The one-dimensional soft-Coulomb model of [He–H–He]⁺

Four electrons on a continuous line repel by w(r) = 1/√(r² + 1), in atomic units. Fixed nuclei of charges 2, 1 and 2 at x = −2.75, 0.25 and 2.75 attract each with v(x) = −2/√((x + 2.75)² + 1) − 1/√((x − 0.25)² + 1) − 2/√((x − 2.75)² + 1). E is the lowest singlet, and E′ the lowest triplet. Nuclear repulsion is not included.

Bounds, including those on v and orbital energies, are rounded outwards (lower ones down, upper ones up). Gaps come from the printed numbers.

Cutting the line at ±12 with Neumann conditions can only lower E, and v ≥ −0.436 outside. With one, two, three or four electrons out there, their repulsion dropped and the rest bounded as below, the energy is at least −5.759 − 0.436 = −6.195, −4.327 − 2 × 0.436 = −5.199, −2.341 − 3 × 0.436 = −3.649 or −4 × 0.436 = −1.744. So a lower bound for |x| < 12 holds on the whole line, up to −6.195.

At the nuclei, v(−2.75) = −2 − 1/√10 − 2/√31.25 = −2.674, v(0.25) = −2/√10 − 1 − 2/√7.25 = −2.375 and v(2.75) = −2/√31.25 − 1/√7.25 − 2 = −2.729. Inside the cuts, orbitals 1 to 6 have energies of at least −2.341, −2.220, −1.894, −1.464, −1.159, −0.897. Dropping w gives E ≥ −2 × 2.341 − 2 × 2.220 = −9.122.

A preliminary trial state gives E ≤ −6.78. Bazley's inequality w ≥ P[P(w + c)⁻¹P]⁻¹P − c holds for any projection P and shift c > 0. If P keeps the orbital products with energy under the cutoff −6.78 + 6c, all others stay at or above −6.78, and a finite matrix gives the bound. Projected singly, the pairs in the orbitals (1,1,2,2), even or odd under exchange, would trade means for harmonic means:
pair | number | ⟨w⟩ | 1/⟨1/(w + 0.02)⟩ − 0.02
(1,1) even | 1 | 0.591 | 0.459
(1,2) odd | 3 | 0.383 − 0.123 ≈ 0.260 | 0.232
(1,2) even | 1 | 0.383 + 0.123 ≈ 0.506 | 0.359
(2,2) even | 1 | 0.573 | 0.390
First order is about −9.122 + 0.591 + 3 × 0.260 + 0.506 + 0.573 ≈ −6.672. The cutoff −6.66 keeps 94 singlets and gives −6.809. The best trial state's main configurations in the first eight orbitals have these uncertified weights.
orbitals | energy | in that matrix's lowest state | in the best trial state
(1,1,2,2) | −2 × 2.341 − 2 × 2.220 = −9.122 | 0.8742 | 0.8706
(1,2,2,3) | −2.341 − 2 × 2.220 − 1.894 = −8.675 | 0.0489 | 0.0453
(1,1,2,4) | −2 × 2.341 − 2.220 − 1.464 = −8.366 | 0.0293 | 0.0291
(1,2,2,5) | −2.341 − 2 × 2.220 − 1.159 = −7.940 | 0.0116 | 0.0127
(1,1,2,3) | −2 × 2.341 − 2.220 − 1.894 = −8.796 | 0.0075 | 0.0069
(1,1,2,6) | −2 × 2.341 − 2.220 − 0.897 = −7.799 | 0.0055 | 0.0066
(2,2,3,3) | −2 × 2.220 − 2 × 1.894 = −8.228 | 0.0039 | 0.0045
all others | – | 0.0191 | 0.0243

Rayleigh–Ritz with walls at ±12 gives upper bounds, and gaps are relative to w's effect, 2.33.
c | cutoff | Neumann states | lower | upper | gap | time
0.02 | −6.66 | 94 | −6.809 | −6.789 | 0.86% | 0.15 s
0.15 | −5.88 | 243 | −6.7998 | −6.7919 | 0.34% | 0.22 s
0.3 | −4.98 | 645 | −6.7963 | −6.7928 | 0.15% | 0.65 s
So −6.7963 ≤ E ≤ −6.7928. Removing electrons in turn (the least spin is lowest, by Lieb–Mattis) leaves [He–H–He]²⁺ in [−5.75821, −5.75766], costing 1.03459 to 1.03864, then [He–H–He]³⁺ in [−4.32695, −4.32694], costing 1.43071 to 1.43127, then [He–H–He]⁴⁺ in [−2.34053, −2.34052], costing 1.98641 to 1.98643.

The same method encloses the other state.
state | bound without w (inside the cuts) | main orbitals and weight | lower | upper | minus E
lowest triplet | −8.796 | (1,1,2,3), 80% | −6.5033 | −6.5002 | [0.2895, 0.2961]

Moving the three nuclei gives:
spacings | nuclear repulsion | that plus E | E′ − E
2, 1.5 | 2w(1.5) + 2w(2) + 4w(3.5) = 3.1027 | [−4.6578, −4.6538] | [0.3883, 0.3991]
2.5, 2 | 2w(2) + 2w(2.5) + 4w(4.5) = 2.5049 | [−4.7223, −4.7186] | [0.3411, 0.3507]
3, 2.5 | 2w(2.5) + 2w(3) + 4w(5.5) = 2.09078 | [−4.7056, −4.7020] | [0.2895, 0.2961]
3.5, 3 | 2w(3) + 2w(3.5) + 4w(6.5) = 1.7901 | [−4.6654, −4.6593] | [0.2369, 0.2483]
4.5, 4 | 2w(4) + 2w(4.5) + 4w(8.5) = 1.3863 | [−4.5826, −4.5755] | [0.1569, 0.1715]
So along this path the total has a local minimum between (2, 1.5) and (3, 2.5).